The anatomy of a DQG certificate for GeH₃⁻ with Ge–H1 at 3.2 Å, (8e, 8o)

The model geometry is C3v, with these bond lengths in Å: each Ge–H 1.62. Angle: H1–Ge–H2 92°. From there Ge–H1 is set to 3.2 Å, the pieces moving rigidly. H is the Coulomb Hamiltonian of 8 electrons in the 8 natural orbitals of a ¹A′ CASSCF/cc-pVDZ solution, with 14 inner orbitals (10 a′, 4 a″) kept full. This finite model is defined by its integrals in double precision, and its lower bounds say nothing about the continuum.

Orbitals (Cs labels; main atomic weights; outer means beyond the valence shells):
1 (a′): σ(Ge–H2, Ge–H3); Ge 4s 59%, H2/H3 1s 37%
2 (a″): σ(Ge–H2, Ge–H3); H2/H3 1s 60%, Ge 4p 39%
3 (a′): on Ge; Ge 4p 57%, Ge 4s 23%
4 (a′): σ(Ge–H1); H1 1s 66%, Ge 4p 31%
5 (a′): σ*(Ge–H1); Ge 4p 65%, H1 1s 32%
6 (a″): σ*(Ge–H2, Ge–H3); Ge 4p 59%, H2/H3 1s 40%
7 (a′): σ*(Ge–H2, Ge–H3); H2/H3 1s 41%, Ge 4p 38%
8 (a′): outer

The determinant Φ with occupations |22220000⟩ lies at −2076.9364 hartree. E is H's lowest singlet eigenvalue, in millihartree (mEh) from there, and −E will be called the correlation energy. Which spin and symmetry blocks of the D, Q and G conditions carry the lower bound, and which squares hold its slack?

Energy bounds are rounded outwards (lower ones down, upper ones up). The gaps and percentages that follow come from the printed numbers, except the channels' shares in Φ and Ψ, which are rounded to add up to 100%.

⟨H⟩ is linear in the one- and two-electron density matrices (the moments), so its minimum under conditions that every state obeys is a lower bound, here certified in interval arithmetic. The minimizing moments are called the optimum. With annihilators a, occupations n = a†a and their total N, ⟨B†B⟩ ≥ 0 for any linear combination B of monomials aa (D), a†a† (Q) or a†a (G). For aaa (T1) or a†aa (T2), the three-electron terms cancel in ⟨B†B + BB†⟩ ≥ 0. T2′ is ⟨B†B + CC†⟩ ≥ 0, where C is of type a†aa and B adds single annihilators to it. The moments are spin-invariant, and obey the sum rules ⟨X(N − 8)⟩ = ⟨XS_z⟩ = 0 for X = 1 or a†a. So the 8 electrons form 10 singlet and 18 triplet pairs, as do the 8 holes. The singlet operators are P(p,q) = (a_p↑a_q↓ + a_q↑a_p↓)/√2, P(p,p) = a_p↑a_p↓ and C(p,q) = (a†_p↑a_q↑ + a†_p↓a_q↓)/√2, and the triplets are represented by R(p,q) = a_p↑a_q↑ and M(p,q) = a†_p↑a_q↓. Each condition thus splits into a singlet and a triplet channel, which are matrices with a row for each operator.

Full CI (924 ¹A′ functions) gives a state Ψ with the leading weights |22220000⟩ 0.864, |22202000⟩ 0.090, |21120110⟩ 0.0069, |20220200⟩ 0.0049, |11220110⟩ 0.0035, |22020200⟩ 0.0028 and occupations 1.984, 1.968, 1.963, 1.806, 0.204, 0.032, 0.030, 0.012. Ψ proves E ≤ −87.1142 and is numerically exact, so a lower bound's gap to that is its own slack. DQG gives E ≥ −97.34 in 0.4 s, a gap of 10.2258 mEh, or 12% of the correlation energy.

The multipliers found write H − L = Σ w B†B, with L the bound and w ≥ 0 in mEh, up to the sum rules and the spin average. So in Φ the squares add up to −L = 97.34 mEh. These are the largest, with the leading terms of each normalized B (all such details are uncertified).
block | terms of B that annihilate Φ | its other terms | w | ⟨B†B⟩ in Φ | product
Q singlet A′ | 0.72 P†(4,4) + 0.61 P†(4,5) − 0.17 P†(3,4) + … | 0.24 P†(5,5) + … | 317 | 0.059 | 18.7
G singlet A′ | 0.48 C(5,8) + 0.39 C(2,6) − 0.37 C(4,5) + … | −0.28 C(4,4) − 0.13 C(5,4) + 0.13 C(3,3) + 0.09 C(1,1) + 0.06 C(2,2) + … | 449 | 0.025 | 11.2
Q singlet A′ | 0.62 P†(1,3) + 0.50 P†(1,1) + 0.48 P†(3,3) + … | 0.09 P†(5,5) + 0.08 P†(6,6) + 0.07 P†(5,8) + 0.04 P†(8,8) + 0.03 P†(7,7) + … | 399 | 0.022 | 8.78
D singlet A′ | 0.66 P(7,7) + 0.61 P(6,6) + 0.28 P(8,8) + … | 0.10 P(2,2) + 0.09 P(3,3) + 0.07 P(1,1) + 0.03 P(4,4) + … | 291 | 0.022 | 6.40
That is 46% of the sum.

In Ψ they add up to the gap, and the bound would be exact if every B annihilated Ψ. These are the largest there.
block | terms of B that annihilate Φ | its other terms | w | ⟨B†B⟩ in Ψ | product
G singlet A′ | 0.49 C(2,6) + 0.35 C(3,7) + 0.35 C(7,8) + … | 0.28 C(4,4) − 0.24 C(2,2) − 0.10 C(1,1) + 0.06 C(6,2) + 0.05 C(3,3) + … | 531 | 0.0013 | 0.690
Q singlet A′ | 0.62 P†(1,3) + 0.50 P†(1,1) + 0.48 P†(3,3) + … | 0.09 P†(5,5) + 0.08 P†(6,6) + 0.07 P†(5,8) + 0.04 P†(8,8) + 0.03 P†(7,7) + … | 399 | 0.0015 | 0.599
G singlet A″ | 0.67 C(6,8) − 0.33 C(1,2) + 0.31 C(2,8) + … | −0.01 C(7,2) − 0.01 C(6,3) + 0.01 C(6,1) − 0.01 C(5,2) | 117 | 0.0050 | 0.585
G triplet A′ | 0.49 M(2,6) − 0.44 M(1,7) − 0.33 M(1,3) + … | −0.07 M(6,2) − 0.05 M(7,3) + 0.05 M(7,1) + 0.04 M(5,4) − 0.02 M(8,1) + … | 463 | 0.0011 | 0.509
That is 23% of the sum.

Each channel's share of those two sums, over all its squares before rounding, and the bound without it:
channel | rows | in Φ | in Ψ | E ≥ without it | factor on the gap
D singlet | 36 | 18% | 12% | −101.50 | ×1.41
D triplet | 28 | < 1% | 6% | −97.68 | ×1.03
Q singlet | 36 | 33% | 15% | −107.4 | ×1.98
Q triplet | 28 | < 1% | 2% | −97.48 | ×1.01
G singlet | 64 | 32% | 44% | −146.8 | ×5.84
G triplet | 64 | 17% | 21% | −105.37 | ×1.79

Without the G singlet, the optimum violates G, for example on orbitals 2 [σ(Ge–H2, Ge–H3)], 4 [σ(Ge–H1)], 5 [σ*(Ge–H1)] and 6 [σ*(Ge–H2, Ge–H3)]. Take B₁ = a†₅↓a₄↓, B₂ = a†₄↑a₅↑ and B₃ = a†₂↑a₆↑.
rounded mean of | Ψ | optimum
B₁†B₁ = n₄↓(1−n₅↓) = n₄↓ − n₄↓n₅↓ | 0.896 | 0.765
B₂†B₂ = (1−n₄↑)n₅↑ = n₅↑ − n₄↑n₅↑ | 0.095 | 0.172
B₃†B₃ = (1−n₂↑)n₆↑ = n₆↑ − n₂↑n₆↑ | 0.009 | 0.030
B₁†B₂ = a†₄↓a₅↓a†₄↑a₅↑ = a†₄↑a†₄↓a₅↓a₅↑ | −0.289 | −0.292
B₁†B₃ = a†₄↓a₅↓a†₂↑a₆↑ = −a†₂↑a†₄↓a₆↑a₅↓ | 0.011 | 0.128
B₂†B₃ = a†₅↑a₄↑a†₂↑a₆↑ = −a†₂↑a†₅↑a₆↑a₄↑ | −0.004 | 0.011
For B = B₁ + 2B₂ − 3B₃, the last column gives ⟨B†B⟩ = 0.765 + 4×0.172 + 9×0.030 − 4×0.292 − 6×0.128 − 12×0.011 = −0.345, against 0.183 in Ψ.

Without the Q singlet, the optimum violates Q, for example on orbitals 3 [on Ge], 4 [σ(Ge–H1)] and 5 [σ*(Ge–H1)]. Take B₁ = a†₅↑a†₅↓, B₂ = a†₄↑a†₄↓ and B₃ = a†₃↑a†₃↓.
rounded mean of | Ψ | optimum
B₁†B₁ = (1−n₅↑)(1−n₅↓) = 1 − n₅↑ − n₅↓ + n₅↑n₅↓ | 0.893 | 0.837
B₂†B₂ = (1−n₄↑)(1−n₄↓) = 1 − n₄↑ − n₄↓ + n₄↑n₄↓ | 0.094 | 0.080
B₃†B₃ = (1−n₃↑)(1−n₃↓) = 1 − n₃↑ − n₃↓ + n₃↑n₃↓ | 0.011 | −0.002
B₁†B₂ = a₅↓a₅↑a†₄↑a†₄↓ = a†₄↑a†₄↓a₅↓a₅↑ | −0.289 | −0.291
B₁†B₃ = a₅↓a₅↑a†₃↑a†₃↓ = a†₃↑a†₃↓a₅↓a₅↑ | −0.043 | −0.108
B₂†B₃ = a₄↓a₄↑a†₃↑a†₃↓ = a†₃↑a†₃↓a₄↓a₄↑ | 0.013 | −0.017
The last column's −0.002 for B₃ is already impossible, and the cross terms make it worse. For B = B₁ + 2B₂ + 2B₃, ⟨B†B⟩ = 0.837 + 4×0.080 − 4×0.002 − 4×0.291 − 4×0.108 − 8×0.017 = −0.583, against 0.089 in Ψ.

Without the G triplet, the optimum violates G, for example on orbitals 6, 7 [σ*(Ge–H2, Ge–H3)]. Take B₁ = a†₇↑a₆↓ and B₂ = a†₆↑a₇↓.
rounded mean of | Ψ | optimum
B₁†B₁ = n₆↓(1−n₇↑) = n₆↓ − n₆↓n₇↑ | 0.010 | 0.003
B₂†B₂ = (1−n₆↑)n₇↓ = n₇↓ − n₆↑n₇↓ | 0.009 | 0.002
B₁†B₂ = a†₆↓a₇↑a†₆↑a₇↓ = −a†₆↑a†₆↓a₇↓a₇↑ | −0.007 | −0.009
In the last column the cross term's size exceeds the Cauchy–Schwarz limit √(0.003×0.002) = 0.002. For B = B₁ + B₂, ⟨B†B⟩ = 0.003 + 0.002 − 2×0.009 = −0.013, against 0.005 in Ψ.

Without the D singlet, the optimum violates D, for example on orbitals 4 [σ(Ge–H1)], 5 [σ*(Ge–H1)] and 8 [outer]. Take B₁ = a₄↓a₄↑, B₂ = a₅↓a₅↑ and B₃ = a₈↓a₈↑.
rounded mean of | Ψ | optimum
B₁†B₁ = n₄↑n₄↓ | 0.900 | 0.890
B₂†B₂ = n₅↑n₅↓ | 0.097 | 0.107
B₃†B₃ = n₈↑n₈↓ | 0.002 | 0.003
B₁†B₂ = a†₄↑a†₄↓a₅↓a₅↑ | −0.289 | −0.294
B₁†B₃ = a†₄↑a†₄↓a₈↓a₈↑ | −0.008 | −0.041
B₂†B₃ = a†₅↑a†₅↓a₈↓a₈↑ | 0.004 | −0.008
For B = B₁ + 2B₂ + 3B₃, the last column gives ⟨B†B⟩ = 0.890 + 4×0.107 + 9×0.003 − 4×0.294 − 6×0.041 − 12×0.008 = −0.173, against 0.150 in Ψ.

Without the D triplet, the optimum violates D, for example on orbitals 3 [on Ge], 4 [σ(Ge–H1)], 7 [σ*(Ge–H2, Ge–H3)] and 8 [outer]. Take B₁ = a₇↑a₃↑, B₂ = a₈↑a₄↑ and B₃ = a₈↑a₃↑.
rounded mean of | Ψ | optimum
B₁†B₁ = n₃↑n₇↑ | 0.0100 | 0.0092
B₂†B₂ = n₄↑n₈↑ | 0.0045 | 0.0048
B₃†B₃ = n₃↑n₈↑ | 0.0027 | 0.0007
B₁†B₂ = a†₃↑a†₇↑a₈↑a₄↑ | −0.0009 | −0.0032
B₁†B₃ = n₃↑a†₇↑a₈↑ | −0.0014 | −0.0026
B₂†B₃ = n₈↑a†₄↑a₃↑ | −0.0011 | −0.0014
For B = B₁ + B₂ + 2B₃, the last column gives ⟨B†B⟩ = 0.0092 + 0.0048 + 4×0.0007 − 2×0.0032 − 4×0.0026 − 4×0.0014 = −0.0056, against 0.0135 in Ψ.

Dropping a single symmetry block of G gives these lower bounds, and factors on the gap.
symmetry | rows | singlet | triplet
A′ | 40 | −141.1 (×5.28) | −104.44 (×1.69)
A″ | 24 | −104.76 (×1.73) | −99.27 (×1.19)

Adding three-index channels to DQG, one at a time:
added | rows | E ≥ | gap closed | seconds
T1 doublet | 168 | −90.13 | 71% | 0.5
T1 quartet | 56 | −95.54 | 18% | 0.3
T2′ doublet | 520 | −87.2591 | 99% | 3.4
T2′ quartet | 224 | −91.00 | 62% | 0.8
all four | 968 | −87.2565 | 99% | 4.2